Three bosons in a quartic double well, in one dimension

Three bosons (ħ = m = 1) move in the continuum on the whole line, in the potential v(x) = 0.25x⁴ − 1.5x² + 0.5x. They have the Rydberg-dressed repulsion w(r) = 0.5/[1 + r⁶]. E is the lowest level, and E′ the second level.

Bounds, including those on orbital energies, are rounded outwards (lower ones down, upper ones up). Tabulated gaps come from the printed numbers.

Cutting the line at ±4 with Neumann conditions can only lower E, and v ≥ 38.000 outside. With one, two or three particles out there, their repulsion dropped and the rest bounded as below, the energy is at least −3.404 + 38.000 = 34.596, −1.910 + 2 × 38.000 = 74.090 or 3 × 38.000 = 114.000. So a lower bound for |x| < 4 holds on the whole line, up to 34.596.

Inside the cuts, orbitals 1 to 6 have energies of at least −1.910, −0.446, 0.151, 1.292, 2.538, 4.012. Dropping w gives E ≥ −3 × 1.910 = −5.730.

A preliminary trial state gives E ≤ −4.49. Bazley's inequality w ≥ P[P(w + c)⁻¹P]⁻¹P − c holds for any projection P and shift c > 0. If P keeps the orbital products with energy under the cutoff −4.49 + 3c, all others stay at or above −4.49, and a finite matrix gives the bound. Projected singly, the pairs in the orbitals (1,1,1), even or odd under exchange, would trade means for harmonic means:
pair | number | ⟨w⟩ | 1/⟨1/(w + 0.2)⟩ − 0.2
(1,1) even | 3 | 0.420 | 0.366
First order is about −5.730 + 3 × 0.420 ≈ −4.470. The cutoff −3.89 keeps two states and gives −4.628. The best trial state's main configurations in the first eight orbitals have these uncertified weights.
orbitals | energy | in that matrix's lowest state | in the best trial state
(1,1,1) | −3 × 1.910 = −5.730 | 0.9938 | 0.9842
(1,1,2) | −2 × 1.910 − 0.446 = −4.266 | 0.0062 | 0.0093
(1,1,3) | −2 × 1.910 + 0.151 = −3.669 | left out | 0.0019
(1,1,4) | −2 × 1.910 + 1.292 = −2.528 | left out | 0.0014
(1,1,5) | −2 × 1.910 + 2.538 = −1.282 | left out | 0.0012
(1,3,3) | −1.910 + 2 × 0.151 = −1.608 | left out | 0.0010
(1,1,6) | −2 × 1.910 + 4.012 = 0.192 | left out | 0.0002
all others | – | under 0.0005 | 0.0008

Rayleigh–Ritz with walls at ±4 gives upper bounds, and gaps are relative to w's effect, 1.23.
c | cutoff | Neumann states | lower | upper | gap | time
0.2 | −3.89 | 2 | −4.63 | −4.47 | 13% | 20 ms
0.7 | −2.39 | 5 | −4.535 | −4.482 | 4.3% | 20 ms
1.5 | 0.01 | 13 | −4.5002 | −4.4931 | 0.58% | 20 ms
3 | 4.51 | 41 | −4.4962 | −4.4950 | 0.098% | 30 ms
5 | 10.51 | 100 | −4.49572 | −4.49509 | 0.051% | 30 ms
10 | 25.51 | 360 | −4.495278 | −4.495223 | 0.0045% | 70 ms
20 | 55.51 | 1358 | −4.4952444 | −4.4952350 | 0.00076% | 1.2 s
So −4.4952444 ≤ E ≤ −4.4952350. Even without w, the enclosures of the orbital energies would leave a gap of 3.6×10⁻⁶. The trial state has ⟨Σw⟩ ≈ 1.20 and largest natural occupations 2.996, 0.003, under 0.001, under 0.001.

The same method encloses the other states.
state | bound without w (inside the cuts) | main orbitals and weight | lower | upper | minus E
second level | −4.266 | (1,1,2), 97% | −3.8029767 | −3.8029706 | [0.6922583, 0.6922738]
third level | −3.669 | (1,1,3), 88% | −2.6922555 | −2.6922469 | [1.8029795, 1.8029975]

Other repulsions give:
w | E | E′ − E
0.05/[1 + r⁶] | [−5.60230, −5.60228] | [1.38605, 1.38608]
0.125/[1 + r⁶] | [−5.41442, −5.41440] | [1.26899, 1.26902]
0.25/[1 + r⁶] | [−5.10394, −5.10391] | [1.07400, 1.07405]
0.75/[1 + r⁶] | [−3.91467, −3.91456] | [0.34515, 0.34533]